Freezing one spin at a time: a lower bound for a 16-site piece of the square lattice in the attractive Hubbard model

The sites, with one orbital each, lie on a square grid:

         1
 2   3   4   5
 6   7   8   9  10  11
            12      13
            14  15  16

The 19 nearest-neighbour bonds are 2–3–4–5, 6–7–8–9–10–11, 14–15–16, 1–4, 2–6, 3–7, 4–8, 5–9, 9–12, 11–13, 12–14 and 13–16. The Hamiltonian is H = −t Σ hᵢⱼ + U Σ nᵢ↑nᵢ↓, where hᵢⱼ = Σσ (c†ᵢσ cⱼσ + h.c.) hops along a bond. Here t = 1 and U = −4, so energies are in units of t.

We bound E₀, the lowest energy of this finite lattice model with 14 electrons, from below using only 16×16 matrices.

Bounds are rounded outwards (lower ones down, upper ones up), unless marked “about”. Gaps and percentages come from the printed numbers.

The one-electron levels are ±2.777, ±2.068, ±1.704, ±1.414, ±1.269, ±0.627, ±0.314 and 0 (twice), so 14 free electrons close a shell below a gap of 0.314. Minimizing the one-body part and the interaction separately gives about −48.35. From above, the best determinant found gives −36.387 and a matrix-product state of bond dimension 200 gives E₀ ≤ −37.725, a correlation energy of 1.338.

Every multiplet has a state with seven electrons of each spin. Write H = H↑ + H↓, where H↑ has the up spins' one-body terms and half of the interaction. The down electrons don't move in H↑ (a Falicov–Kimball model), so its minimum is found by freezing them on seven sites, lowering those by 2, and filling the lowest seven levels. H↓ has the same minimum. There are 11,440 patterns, in 6,343 symmetry classes, and all were bounded in interval arithmetic in 0.3 s. These are the lowest eight and the highest two. A bond is cut if just one of its ends holds a frozen electron.

frozen on | equivalent patterns | bonds cut | moving electrons there | energy ≥
{2, 4, 7, 9, 11, 14, 16} | 1 | 19 | 5.64 | −19.8021
{2, 4, 7, 10, 12, 13, 15} | 1 | 17 | 5.61 | −19.5397
{2, 4, 7, 9, 11, 12, 16} | 2 | 17 | 5.57 | −19.5035
{3, 4, 6, 9, 11, 14, 16} | 1 | 17 | 5.66 | −19.4659
{2, 4, 7, 9, 11, 13, 14} | 2 | 17 | 5.56 | −19.4591
{2, 4, 7, 9, 10, 13, 15} | 2 | 17 | 5.61 | −19.4577
{2, 4, 7, 9, 10, 13, 14} | 2 | 17 | 5.61 | −19.4568
{1, 2, 7, 9, 11, 14, 16} | 1 | 16 | 5.55 | −19.4472
{1, 2, 3, 4, 5, 7, 8} | 1 | 4 | 4.47 | −17.7869
{1, 2, 4, 5, 6, 7, 8} | 1 | 5 | 4.63 | −17.7282

With {2, 4, 7, 9, 11, 14, 16} frozen, the filled levels are −3.952, −3.297, −2.976, −2.732, −2.616, −2.181 and −2.048, and the next is 0.000. No pattern cuts more than its 19 bonds. Before rounding, the filled levels add up to the table's first energy, so E₀ ≥ 2×(−19.8021) = −39.6042. That closes 82% of the distance from −48.35 to the upper bound and leaves 140% of the correlation energy.

Nothing yet makes the frozen and the moving electrons share one density, as the two spins do at Sᶻ = 0 in any multiplet. Adding Σ wᵢ(nᵢ↑ − nᵢ↓) to H↑ and subtracting it from H↓ leaves H unchanged, and keeps the halves mirror images. A moving electron now pays wᵢ and a frozen one −wᵢ. The table gives mean densities per spin and site for the pattern above, each rounded on its own, and tuned values of w, with w₁ = 0.

equivalent sites | frozen | moving | trial state | w
1 | 0 | 0.09 | 0.20 | 0
2 | 1 | 0.84 | 0.64 | −0.78
3 | 0 | 0.16 | 0.27 | −0.53
4 | 1 | 0.76 | 0.63 | −0.68
5 | 0 | 0.12 | 0.24 | −0.31
6 | 0 | 0.15 | 0.27 | −0.47
7 | 1 | 0.81 | 0.64 | −0.8
8 | 0 | 0.17 | 0.32 | −0.62
9 | 1 | 0.76 | 0.63 | −0.92
10, 12 | 0 | 0.16 | 0.32 | −0.8
11, 14 | 1 | 0.82 | 0.61 | −0.99
13, 15 | 0 | 0.17 | 0.34 | −0.83
16 | 1 | 0.82 | 0.61 | −1

lowest patterns now | bonds cut | filled levels' sum ≥ | Σw over the pattern | energy ≥
{2, 4, 7, 9, 11, 14, 16} | 19 | −25.6401 | −6.16 | −19.4801
{2, 4, 7, 10, 12, 13, 15} | 17 | −24.9991 | −5.52 | −19.4791
{3, 5, 6, 10, 12, 13, 15} | 15 | −24.0485 | −4.57 | −19.4785
{1, 6, 8, 10, 12, 13, 15} | 14 | −23.8284 | −4.35 | −19.4784
{3, 5, 8, 10, 12, 13, 15} | 16 | −24.1982 | −4.72 | −19.4782
{3, 6, 8, 10, 12, 13, 15} | 16 | −24.3574 | −4.88 | −19.4774

So E₀ ≥ 2×(−19.4801) = −38.9602, and the gap shrinks by 34%, to 92% of the correlation energy. For other U and electron numbers N the same steps give:

U | N | a lowest pattern at w = 0 | bonds cut | E₀ ≥ | with tuned w | E₀ ≤ (determinant)
0.5 | 14 | {1, 3, 6, 10, 12, 13, 15} | 14 | −19.163 | −18.903 | −18.781
2 | 14 | {1, 3, 5, 6, 10, 12, 13} | 14 | −16.351 | −15.743 | −14.295
4 | 14 | {1, 3, 5, 6, 8, 10, 12} | 15 | −13.915 | −13.155 | −10.057
8 | 14 | {1, 5, 6, 8, 10, 12, 13} | 14 | −11.197 | −10.520 | −6.772
16 | 14 | {1, 10, 11, 12, 13, 14, 15} | 5 | −9.493 | −8.857 | −5.294
−4 | 8 | {4, 7, 9, 16} | 13 | −24.534 | −23.979 | −22.001
−4 | 10 | {4, 7, 9, 13, 14} | 15 | −29.907 | −29.279 | −26.941
−4 | 12 | {4, 7, 9, 11, 14, 16} | 17 | −34.785 | −34.180 | −31.703
−4 | 16 | {3, 5, 6, 8, 10, 12, 13, 15} | 18 | −43.178 | −43.178 | −40.021
−4 | 18 | {1, 3, 5, 6, 8, 10, 12, 13, 15} | 19 | −47.605 | −46.961 | −44.387
−4 | 20 | {1, 2, 3, 5, 6, 8, 10, 12, 13, 15} | 17 | −50.785 | −50.180 | −47.703